Two-electron density-matrix bounds for the cyanomethyl anion (H₂CCN⁻) with C1–C2 at 2.8 Å, (8e, 8o)

The model geometry is Cs, with these bond lengths in Å: C1–C2 1.39; C2–N 1.19; C1–H1, C1–H2 1.09. Angles: C1–C2–N 180°, H1–C1–C2 119°, H1–C1–H2 116°. From there C1–C2 is set to 2.8 Å, the pieces moving rigidly. H is the Coulomb Hamiltonian of 8 electrons in the 8 natural orbitals of a ¹A′ CASSCF/def2-SVP solution, with 7 inner orbitals (6 a′, 1 a″) kept full. This finite model is defined by its integrals in double precision, and its lower bounds say nothing about the continuum.

Orbitals (Cs labels; main atomic weights; outer means beyond the valence shells):
1 (a′): σ(C2–N); N 2p 58%, C2 2s 25%
2 (a′): on C2; C2 2p 44%, C2 2s 43%
3 (a″): π(C2–N); N 2p 58%, C2 2p 42%
4 (a′): π(C2–N); N 2p 58%, C2 2p 41%
5 (a′): π*(C2–N); C2 2p 57%, N 2p 41%
6 (a″): π*(C2–N); C2 2p 58%, N 2p 41%
7 (a′): partly outer
8 (a′): σ*(C2–N); C2 2p 29%, N 2p 23%, C2 2s 23%

The determinant Φ with occupations |22220000⟩ lies at −131.0215 hartree. E is H's lowest singlet eigenvalue, in millihartree (mEh) from there, and −E will be called the correlation energy. How closely does each positivity condition bound E, and what does it forbid?

Energy bounds are rounded outwards (lower ones down, upper ones up). The gaps and percentages that follow come from the printed numbers, and are rounded down where marked ≥.

⟨H⟩ is linear in the one- and two-electron density matrices (the moments), so its minimum under conditions that every state obeys is a lower bound, here certified in interval arithmetic. The minimizing moments are called the optimum. With annihilators a, occupations n = a†a and their total N, ⟨B†B⟩ ≥ 0 for any linear combination B of monomials aa (D), a†a† (Q) or a†a (G). For aaa (T1) or a†aa (T2), the three-electron terms cancel in ⟨B†B + BB†⟩ ≥ 0. The moments are spin-invariant, and obey the sum rules ⟨X(N − 8)⟩ = ⟨XS_z⟩ = 0 for X = 1 or a†a. So the 8 electrons form 10 singlet and 18 triplet pairs, as do the 8 holes. The 616 distinct moments fill blocks of these sizes.
operators | A′ | A″
D, Q, spin 0 | 24 | 12
D, Q, spin 1 | 16 | 12
G, spin 0 | 40 | 24
G, spin 1 | 40 | 24
T1, spin 1/2 | 94 | 74
T1, spin 3/2 | 26 | 30
T2, spin 1/2 | 288 | 224
T2, spin 3/2 | 120 | 104

H couples Φ by V = 237 mEh to a function with occupations |22111100⟩ that lies Δ = 1190 above it, so those two alone reach about Δ/2 − √(V² + Δ²/4) = −45. Full CI (924 ¹A′ functions) gives a state Ψ with the leading weights |22220000⟩ 0.919, |22111100⟩ 0.017, |22202000⟩ 0.014, |22020200⟩ 0.014, |20220020⟩ 0.010, |12120101⟩ 0.0048 and occupations 1.983, 1.964, 1.942, 1.942, 0.062, 0.061, 0.028, 0.019. Ψ proves E ≤ −142.139 and is numerically exact, so a lower bound's gap to that is its own slack. Among cheaper upper bounds, CISD (87 functions) gives −130.6, CISDT (299 functions) gives −131.7 and CISDTQ (625 functions) gives −141.66.

In the ladder, Pauli caps each spin orbital at one electron. An eigenvalue is the least value of a condition's mean square over B with coefficients of norm 1, and the last column has those below −10⁻⁵ of the next two conditions, at each optimum.
conditions | E ≥ | gap | gap over −E | seconds | eigenvalues
D | −4130 | 3987.861 | 2806% | 0.2 | Q −2.9, G −12
D+Pauli | −2881 | 2738.861 | 1927% | 0.2 | Q −1.0, G −6.0
DQ | −989 | 846.861 | 596% | 0.2 | G −1.9, T1 −0.33
DG | −167.0 | 24.861 | 17% | 0.3 | Q −0.050, T1 −0.052
DQG | −158.03 | 15.891 | 11% | 0.4 | T1 −0.011, T2 −0.015
DQG+T1 | −147.74 | 5.601 | 3.9% | 0.8 | T2 −0.0027
DQG+T2 | −143.036 | 0.897 | 0.63% | 5.9 | –
DQG+T1+T2 | −143.036 | 0.897 | 0.63% | 6.6 | –

D alone lets orbital 2 [on C2] hold 3.66 electrons, and Pauli closes 31% of the D gap.

The D+Pauli optimum violates Q, for example on orbitals 1 [σ(C2–N)] and 2 [on C2]. Take B₁ = a†₁↑a†₁↓ and B₂ = a†₂↑a†₂↓.
rounded mean of | Ψ | D+Pauli
B₁†B₁ = (1−n₁↑)(1−n₁↓) = 1 − n₁↑ − n₁↓ + n₁↑n₁↓ | 0.002 | −0.052
B₂†B₂ = (1−n₂↑)(1−n₂↓) = 1 − n₂↑ − n₂↓ + n₂↑n₂↓ | 0.014 | −0.158
B₁†B₂ = a₁↓a₁↑a†₂↑a†₂↓ = a†₂↑a†₂↓a₁↓a₁↑ | 0.001 | −0.737
The last column's −0.158 for B₂ is already impossible, and the cross term makes it worse. For B = B₁ + B₂, ⟨B†B⟩ = −0.052 − 0.158 − 2×0.737 = −1.684, against 0.018 in Ψ. In all, Q closes 69% of the D+Pauli gap. Imposing this 2×2 block alone gives E ≥ −2733, or 7.8% of the gain from Q. All of Q on these 2 orbitals gives E ≥ −2540, or 18% of that gain.

The DQ optimum violates G, for example on orbitals 1 [σ(C2–N)], 2 [on C2], 7 [partly outer] and 8 [σ*(C2–N)]. Take B₁ = a†₈↑a₂↓ and B₂ = a†₁↑a₇↓.
rounded mean of | Ψ | DQ
B₁†B₁ = n₂↓(1−n₈↑) = n₂↓ − n₂↓n₈↑ | 0.973 | 0.762
B₂†B₂ = (1−n₁↑)n₇↓ = n₇↓ − n₁↑n₇↓ | 0.000 | 0.056
B₁†B₂ = a†₂↓a₈↑a†₁↑a₇↓ = a†₁↑a†₂↓a₈↑a₇↓ | 0.012 | 0.442
For B = B₁ − 2B₂, the last column gives ⟨B†B⟩ = 0.762 + 4×0.056 − 4×0.442 = −0.782, against 0.925 in Ψ. In all, G closes 98% of the DQ gap. Imposing this 2×2 block alone gives E ≥ −974, or 1.8% of the gain from G. All of G on these 4 orbitals gives E ≥ −895, or 11% of that gain.

The DG optimum violates Q, for example on orbitals 2 [on C2], 4 [π(C2–N)] and 5 [π*(C2–N)]. Take B₁ = a†₅↑a†₅↓, B₂ = a†₂↑a†₂↓ and B₃ = a†₄↑a†₄↓.
rounded mean of | Ψ | DG
B₁†B₁ = (1−n₅↑)(1−n₅↓) = 1 − n₅↑ − n₅↓ + n₅↑n₅↓ | 0.956 | 0.956
B₂†B₂ = (1−n₂↑)(1−n₂↓) = 1 − n₂↑ − n₂↓ + n₂↑n₂↓ | 0.014 | 0.018
B₃†B₃ = (1−n₄↑)(1−n₄↓) = 1 − n₄↑ − n₄↓ + n₄↑n₄↓ | 0.016 | 0.018
B₁†B₂ = a₅↓a₅↑a†₂↑a†₂↓ = a†₂↑a†₂↓a₅↓a₅↑ | −0.035 | −0.096
B₁†B₃ = a₅↓a₅↑a†₄↑a†₄↓ = a†₄↑a†₄↓a₅↓a₅↑ | −0.120 | −0.141
B₂†B₃ = a₂↓a₂↑a†₄↑a†₄↓ = a†₄↑a†₄↓a₂↓a₂↑ | 0.005 | −0.005
For B = B₁ + 3B₂ + 4B₃, the last column gives ⟨B†B⟩ = 0.956 + 9×0.018 + 16×0.018 − 6×0.096 − 8×0.141 − 24×0.005 = −0.418, against 0.288 in Ψ. In all, Q closes 36% of the DG gap. Imposing this 3×3 block alone gives E ≥ −166.6, or 4.5% of the gain from Q. All of Q on these 3 orbitals gives E ≥ −166.6, or 4.5% of that gain.

The DQG optimum violates T1, for example on orbitals 2 [on C2], 5 [π*(C2–N)] and 7 [partly outer]. For B = a₇↑a₅↑a₂↑ (braces are anticommutators), {B†, B} = n₂↑n₅↑n₇↑ + (1−n₂↑)(1−n₅↑)(1−n₇↑) = 1 − n₂↑ − n₅↑ − n₇↑ + n₂↑n₅↑ + n₂↑n₇↑ + n₅↑n₇↑ has the mean 0.0025 in Ψ, but −0.0016 in that optimum. In all, T1 closes 65% of the DQG gap. Imposing this inequality alone gives E ≥ −157.97, or 0.6% of the gain from T1. All of T1 on these 3 orbitals gives E ≥ −157.81, or 2.1% of that gain.

The DQG optimum violates T2, for example on orbitals 2 [on C2], 4 [π(C2–N)], 5 [π*(C2–N)] and 7 [partly outer]. Take B₁ = a†₅↓a₇↓a₇↑ and B₂ = a†₄↓a₇↑a₂↓.
rounded mean of | Ψ | DQG
{B₁†, B₁} = (1−n₅↓)n₇↑n₇↓ + n₅↓(1−n₇↑)(1−n₇↓) = n₅↓ − n₅↓n₇↑ − n₅↓n₇↓ + n₇↑n₇↓ | 0.0396 | 0.0397
{B₂†, B₂} = n₂↓(1−n₄↓)n₇↑ + (1−n₂↓)n₄↓(1−n₇↑) | 0.0067 | 0.0010
{B₁†, B₂} = −[n₇↑ + (1−n₇↑)]a†₄↓a†₇↓a₅↓a₂↓ = −a†₄↓a†₇↓a₅↓a₂↓ | −0.0096 | −0.0127
In the last column the cross term's size exceeds the Cauchy–Schwarz limit √(0.0397×0.0010) = 0.0063. For B = B₁ + 3B₂, ⟨B†B + BB†⟩ = 0.0397 + 9×0.0010 − 6×0.0127 = −0.0275, against 0.0423 in Ψ. In all, T2 closes 94% of the DQG gap. Imposing this 2×2 block alone gives E ≥ −157.96, or 0.5% of the gain from T2. All of T2 on these 4 orbitals gives E ≥ −157.08, or 6.3% of that gain.

T2 closes 84% of the DQG+T1 gap. Its eigenvalue −0.0027 at that optimum belongs to B = 0.45 n₅↑a₄↑ + 0.30 a†₆↑a₅↑a₃↑ + 0.24 n₅↓a₄↑ + 0.21 a†₅↓a₅↑a₄↓ − 0.19 n₂↑a₅↑ + …

The optima's moments, here and above, are uncertified. In this selection, n with no arrow counts both spins, and S is an orbital's spin.
rounded mean of | Ψ | DQG+T1+T2 | DQG+T1 | DQG | DQ
n₁ | 1.983 | 1.982 | 1.981 | 1.978 | 1.694
n₂ | 1.964 | 1.963 | 1.961 | 1.956 | 1.692
n₃ | 1.942 | 1.940 | 1.936 | 1.931 | 1.692
n₄ | 1.942 | 1.940 | 1.936 | 1.930 | 1.692
n₅ | 0.062 | 0.063 | 0.067 | 0.072 | 0.308
n₆ | 0.061 | 0.063 | 0.067 | 0.071 | 0.308
n₇ | 0.028 | 0.029 | 0.030 | 0.042 | 0.307
n₈ | 0.019 | 0.019 | 0.020 | 0.021 | 0.307
a†₅↑a†₅↓a₄↓a₄↑ | −0.120 | −0.121 | −0.125 | −0.128 | −0.411
a†₆↑a†₆↓a₃↓a₃↑ | −0.119 | −0.121 | −0.124 | −0.125 | −0.414
a†₇↑a†₇↓a₂↓a₂↑ | −0.104 | −0.104 | −0.106 | −0.122 | −0.173
S₃·S₆ | −0.015 | −0.015 | −0.017 | −0.015 | −0.006
S₄·S₅ | −0.015 | −0.015 | −0.017 | −0.015 | −0.005

So −143.036 ≤ E ≤ −142.139. CISD provably holds at least 130.6/158.03 ≥ 82.6% of the correlation energy by DQG, and 130.6/143.036 ≥ 91.3% by DQG+T1+T2.